Frustrating spins 1/2 and 1 on a tetrahedron with a site inserted in each edge

Sites 1, 8, 9, 10 have spin s = 1/2; sites 2…7 have spin s = 1. H = Σ J Sᵢ·Sⱼ over 12 bonds:
J = 1 on 1–5, 1–7, 2–8, 2–9, 3–6, 3–8, 3–10, 4–9, 4–10
J = −1 on 2–5, 4–7
J = x on 1–6
As x rises from 0, bound the first point x* at which the ground state's total spin changes.

Bounds are rounded outwards (lower ones down, upper ones up), and the intercepts and slopes of the states' lines are rounded up. Percentages come from the printed bounds.

Write H = A + xB. For x ≤ 0, Lieb–Mattis applies to the sublattices {1,6,8,9,10} and {2,3,4,5,7}, of spins 4×1/2 + 1 = 3 and 5×1 = 5, so S = 2. Let E be the lowest energy with S = 2, and F that of the other 8 sectors. Certified diagonalization (0.2 s) gives, at x = 0:
S | multiplets | energy ≥ | slope ⟨B⟩ ≤
0 | 178 | −7.653 | 0.314
1 | 450 | −8.374 | 0.297
2 | 530 | −9.044 | 0.312
3 | 435 | −8.525 | −0.013
4 | 267 | −7.437 | −0.174
5 | 123 | −5.359 | −0.004
The 3 sectors left out have energy ≥ −2.981.

Split B into solvable pieces:
  S₁·S₆ ≥ −(1/2)×(1 + 1) = −1
So B ≥ −1. By Weyl, F ≥ −8.525 − x while E's state at x = 0 gives E ≤ −9.043 + 0.312x, so x* ≥ 0.518/1.312 ≥ 0.394.

E and F are concave, so they lie above their chords and below their states' lines ⟨A⟩ + x⟨B⟩. The spin holds while one of E's lines is under F's chords, and has changed once one of F's lines is under E's chords. A coarse scan first finds the spin changed at x = 1.5, so start there.
x = 1.5: E ≥ −8.905 with line −8.537 − 0.244x, and F ≥ −9.137 (S = 3) with line −8.044 − 0.728x.
  −9.043 + 0.312x minus F's chord is −0.518 at 0 and 0.562 at 1.5, so x* ≥ 1.5×0.518/1.08 ≥ 0.71.
  −8.044 − 0.728x minus E's chord is 1 at 0 and −0.231 at 1.5, so x* ≤ 1.5×1/1.231 ≤ 1.22.
x = 1: E ≥ −8.851 with line −8.871 + 0.022x, and F ≥ −8.813 (S = 3) with line −8.259 − 0.552x.
  [0, 1] is safe: at worst, at 1, −8.849 < −8.813.
  −8.871 + 0.022x minus F's chord is −0.036 at 1 and 0.299 at 1.5, so x* ≥ 1 + 0.5×0.036/0.335 ≥ 1.053.
  −8.259 − 0.552x minus E's chord is 0.04 at 1 and −0.182 at 1.5, so x* ≤ 1 + 0.5×0.04/0.222 ≤ 1.091.
x = 1.1: E ≥ −8.852 with line −8.821 − 0.027x, and F ≥ −8.871 (S = 3) with line −8.215 − 0.595x.
  −8.821 − 0.027x minus F's chord is −0.035 at 1 and 0.0203 at 1.1, so x* ≥ 1 + 0.1×0.035/0.0553 ≥ 1.0632.
  −8.215 − 0.595x minus E's chord is 0.041 at 1 and −0.0175 at 1.1, so x* ≤ 1 + 0.1×0.041/0.0585 ≤ 1.0701.
x = 1.065: E ≥ −8.8504 with line −8.8399 − 0.0098x, and F ≥ −8.8496 (S = 3) with line −8.2307 − 0.581x.
  [1, 1.065] is safe: at worst, at 1.065, −8.8503 < −8.8496.
  −8.8399 − 0.0098x minus F's chord is −0.000737 at 1.065 and 0.02032 at 1.1, so x* ≥ 1.065 + 0.035×0.000737/0.021057 ≥ 1.0662.
  −8.2307 − 0.581x minus E's chord is 0.000935 at 1.065 and −0.0178 at 1.1, so x* ≤ 1.065 + 0.035×0.000935/0.018735 ≤ 1.0668.

So 1.0662 ≤ x* ≤ 1.0668. The width is 0.056% of the lower end, and Weyl's bound reached 37% of that end. To first order in x, S = 3 would cross at (−8.525 + 9.044)/(0.312 + 0.013) ≈ 1.60. Classical spins start to cant near 0.444. Further diagonalization finds a ground state with S = 3 at x = 1.07, 1.5, 2, 3, 5 and 10.